Building Bazley's bound for ¹Σg⁺, ³Σu⁺ and ¹Σu⁺ in He₅⁸⁺ (line, R = 1.25 bohr)

Two electrons move in the continuum around fixed nuclei: He(1), He(2), He(3), He(4) and He(5) lie on a line in that order, with spacing R, where R = 1.25. In atomic units Ĥ = h₁ + h₂ + 1/r₁₂, with h = −∇²/2 − 2/r_He(1) − 2/r_He(2) − 2/r_He(3) − 2/r_He(4) − 2/r_He(5). Energies omit the nuclear repulsion, 4·4/1.25 + 3·4/2.5 + 2·4/3.75 + 4/5 ≈ 20.533. The point group is D∞h, of whose rotations about the z axis only multiples of 45° are used to sort the states. In each of the sectors ¹Σg⁺ (totally symmetric), ³Σu⁺ (transforming like z) and ¹Σu⁺, the levels are E₀ ≤ E₁ ≤ …, with each multiplet counted once. Which configurations carry the lower bound on E₀?

Bounds are rounded outwards (lower ones down, upper ones up). Gaps and percentages come from the printed numbers.

The states of h below −2.4 are counted by the eigenvalues above 1 of its Birman–Schwinger kernel. Expanding that in 3250 Sturmians, with a bound on the rest, shows that eigenvalue number 24 is at most 0.99, so there are only 23: 5×σg + 4×σu + 3×πu + 2×πg + δg + δu. Gaussian orbitals |i⟩ approximate those, and 2×σg + 2×σu + πg + πu more, marked °, allow for correlation. Bounds on their residuals prove h ≥ Σ eᵢ|i⟩⟨i| − 2.4(1 − P), where P projects on all 31. These are the main ones used below, with their radius about the centre of charge, their mean inverse distance from each kind of centre (which shows where they sit) and their e:

orbital | √⟨r²⟩ | ⟨1/r_He(1)⟩ | ⟨1/r_He(2)⟩ | ⟨1/r_He(3)⟩ | e
1σg | 1.05 | 0.46 | 1.02 | 1.63 | −7.074
1σu | 1.58 | 0.62 | 1.24 | 0.75 | −6.467
2σg | 1.80 | 0.76 | 0.88 | 1.13 | −5.809
2σu | 2.34 | 1.07 | 0.68 | 0.56 | −4.963
3σg | 2.2 | 0.94 | 0.86 | 0.82 | −4.547
1πu | 1.5 | 0.40 | 0.65 | 0.83 | −4.253
1πg | 2.0 | 0.47 | 0.63 | 0.58 | −3.692
4σg | 2.0 | 0.37 | 0.56 | 0.72 | −3.532
4σu | 2.5 | 0.57 | 0.63 | 0.69 | −2.746
7σg° | 2.0 | 0.44 | 0.90 | 1.08 | −2.011

Without repulsion a configuration has its bare energy, the sum of its e. A state with an electron outside P is only known to lie above −7.074 − 2.4 = −9.474, a ceiling on every bound from these orbitals. Bazley's projection restores part of the repulsion: by Cauchy–Schwarz, 1/r₁₂ is at least the operator that is (Q r₁₂ Q)⁻¹ on a set Q of configurations and 0 elsewhere, so that replacement lowers every level. A bound is set either by an eigenvalue of the matrix inside Q or by something left outside. Q starts from the lowest configuration. Each later step adds the lowest one outside if that holds the bound down, and otherwise the one that gains most at that step. The first few give a certificate: with their bare energies D on a diagonal and a rounded matrix M ≥ Q r₁₂ Q, completing squares in D + M⁻¹ − x leaves as many negative ones as there are eigenvalues below x. That is done with the exact M⁻¹ and shown rounded, without terms under 0.0005, and rounding M and x can leave it a little below the table's row for the same configurations. The conclusions use each table's last row, and not these short certificates.

¹Σg⁺ has 7·8/2 (σg⊗σg) + 6·7/2 (σu⊗σu) + 4·5/2 (πu⊗πu) + 3·4/2 (πg⊗πg) + 1·2/2 (δg⊗δg) + 1·2/2 (δu⊗δu) = 67 configurations. From above, 256 correlated Gaussians give −13.2684, which leaves 0.8796 to recover from bare (1σg)².

added to Q | its bare energy | bound set by | E₀ ≥ | recovered
(1σg)² | −7.074 − 7.074 = −14.148 | Q's matrix | −13.394 | 85.7%
1σg 2σg | −7.074 − 5.809 = −12.883 | Q's matrix | −13.366 | 88.9%
(1σu)² | −6.467 − 6.467 = −12.934 | Q's matrix | −13.348 | 91.0%
1σg 4σg | −7.074 − 3.532 = −10.606 | Q's matrix | −13.339 | 92.0%
(2σg)² | −5.809 − 5.809 = −11.618 | Q's matrix | −13.332 | 92.8%
1σg 7σg° | −7.074 − 2.011 = −9.085 | Q's matrix | −13.328 | 93.2%
(1πu)² | −4.253 − 4.253 = −8.506 | Q's matrix | −13.324 | 93.7%
all 67 |  | Q's matrix | −13.302 | 96.2%

For the first three, with x = −13.349:

rows of M | rows of M⁻¹, to four decimals | diagonal of D + M⁻¹ − x
1.326  −0.424  0.428 | 0.8457  0.1521  −0.1329 | 0.0467
−0.424  1.759  −0.685 | 0.1521  0.6865  0.2090 | 1.1525
0.428  −0.685  1.939 | −0.1329  0.2090  0.6189 | 1.0339

The quadratic form is about 1.153(v₂ + 0.132v₁ + 0.181v₃)² + 0.996(v₃ − 0.161v₁)² + 0.0008v₁². Outside Q nothing is below 1σg 3σg at −11.621, so E₀ ≥ −13.349, against the table's −13.348.

³Σu⁺ has 7·6 (σg⊗σu) + 4·3 (πu⊗πg) + 1·1 (δg⊗δu) = 55 configurations. From above, 256 correlated Gaussians give −13.0231, which leaves 0.5179 to recover from bare 1σg 1σu.

added to Q | its bare energy | bound set by | E₀ ≥ | recovered
1σg 1σu | −7.074 − 6.467 = −13.541 | Q's matrix | −13.075 | 90.0%
1σu 2σg | −6.467 − 5.809 = −12.276 | Q's matrix | −13.050 | 94.8%
1σg 2σu | −7.074 − 4.963 = −12.037 | Q's matrix | −13.044 | 96.0%
2σg 2σu | −5.809 − 4.963 = −10.772 | Q's matrix | −13.040 | 96.7%
2σu 3σg | −4.963 − 4.547 = −9.510 | Q's matrix | −13.039 | 96.9%
2σg 4σu | −5.809 − 2.746 = −8.555 | Q's matrix | −13.038 | 97.1%
1σu 3σg | −6.467 − 4.547 = −11.014 | Q's matrix | −13.037 | 97.3%
all 55 |  | Q's matrix | −13.031 | 98.5%

For the first three, with x = −13.046:

rows of M | rows of M⁻¹, to four decimals | diagonal of D + M⁻¹ − x
2.15  −0.66  −0.34 | 0.5105  0.1188  0.0562 | 0.0155
−0.66  2.68  0.33 | 0.1188  0.4072  −0.0393 | 1.1772
−0.34  0.33  2.39 | 0.0562  −0.0393  0.4318 | 1.4408

The quadratic form is about 1.441(v₃ + 0.039v₁ − 0.027v₂)² + 1.176(v₂ + 0.102v₁)² + 0.0010v₁². Outside Q nothing is below 1σu 3σg at −11.014, so E₀ ≥ −13.046, against the table's −13.044.

¹Σu⁺ has 7·6 (σg⊗σu) + 4·3 (πu⊗πg) + 1·1 (δg⊗δu) = 55 configurations. From above, 256 correlated Gaussians give −12.6265, which leaves 0.9145 to recover from bare 1σg 1σu.

added to Q | its bare energy | bound set by | E₀ ≥ | recovered
1σg 1σu | −7.074 − 6.467 = −13.541 | Q's matrix | −12.764 | 85.0%
1σg 2σu | −7.074 − 4.963 = −12.037 | Q's matrix | −12.730 | 88.7%
1σu 2σg | −6.467 − 5.809 = −12.276 | Q's matrix | −12.719 | 89.9%
1σu 3σg | −6.467 − 4.547 = −11.014 | Q's matrix | −12.709 | 91.0%
1πu 1πg | −4.253 − 3.692 = −7.945 | Q's matrix | −12.703 | 91.6%
1σg 4σu | −7.074 − 2.746 = −9.820 | Q's matrix | −12.699 | 92.1%
1σu 4σg | −6.467 − 3.532 = −9.999 | Q's matrix | −12.694 | 92.6%
all 55 |  | Q's matrix | −12.667 | 95.6%

For the first three, with x = −12.72:

rows of M | rows of M⁻¹, to four decimals | diagonal of D + M⁻¹ − x
1.287  −0.446  0.313 | 0.8574  0.1366  −0.1359 | 0.0364
−0.446  2.328  −0.473 | 0.1366  0.4808  0.1232 | 1.1638
0.313  −0.473  1.499 | −0.1359  0.1232  0.7344 | 1.1784

The quadratic form is about 1.178(v₃ − 0.115v₁ + 0.105v₂)² + 1.151(v₂ + 0.131v₁)² + 0.0010v₁². Outside Q nothing is below 1σu 3σg at −11.014, so E₀ ≥ −12.72, against the table's −12.719.

Taking out of the full Q every configuration with an orbital of one symmetry lowers the bounds by:

orbitals | ¹Σg⁺ | ³Σu⁺ | ¹Σu⁺
σg | 0.846 (to bare (1σg)²) | 0.510 (to bare 1σg 1σu) | 0.874 (to bare 1σg 1σu)
σu | 0.032 | 0.510 (to bare 1σg 1σu) | 0.874 (to bare 1σg 1σu)
πu | 0.008 | 0.001 | 0.009
πg | 0.001 | 0.001 | 0.009
δg | under 0.001 | under 0.001 | under 0.001
δu | under 0.001 | under 0.001 | under 0.001

The full bounds took 95 s. In the vector that attains each (uncertified), the slack comes from the projected repulsion and from replacing h by e. Those two parts reach from the unrounded bound up to that vector's own true energy, and so need not add up to the gap to the Gaussians' upper bound. That gap is also given relative to the ionization energy (the ion's ground energy, from a separate trial function, less this level's upper bound: −7.073 + 13.268 = 6.195 for ¹Σg⁺, −7.073 + 13.023 = 5.950 for ³Σu⁺, −7.073 + 12.626 = 5.553 for ¹Σu⁺).

sector | leading weights | true − projected repulsion | ⟨h₁ + h₂⟩ − bare | gap
¹Σg⁺ | (1σg)² 0.911, (1σu)² 0.044, 1σg 2σg 0.039 | 0.7677 − 0.7297 = 0.0380 | 0.0032 | 0.0336 (0.54%)
³Σu⁺ | 1σg 1σu 0.981, 1σu 2σg 0.014, 1σg 2σu 0.0025 | 0.4899 − 0.4857 = 0.0042 | 0.0035 | 0.0079 (0.13%)
¹Σu⁺ | 1σg 1σu 0.938, 1σg 2σu 0.030, 1σu 2σg 0.026 | 0.8265 − 0.7809 = 0.0456 | 0.0040 | 0.0405 (0.73%)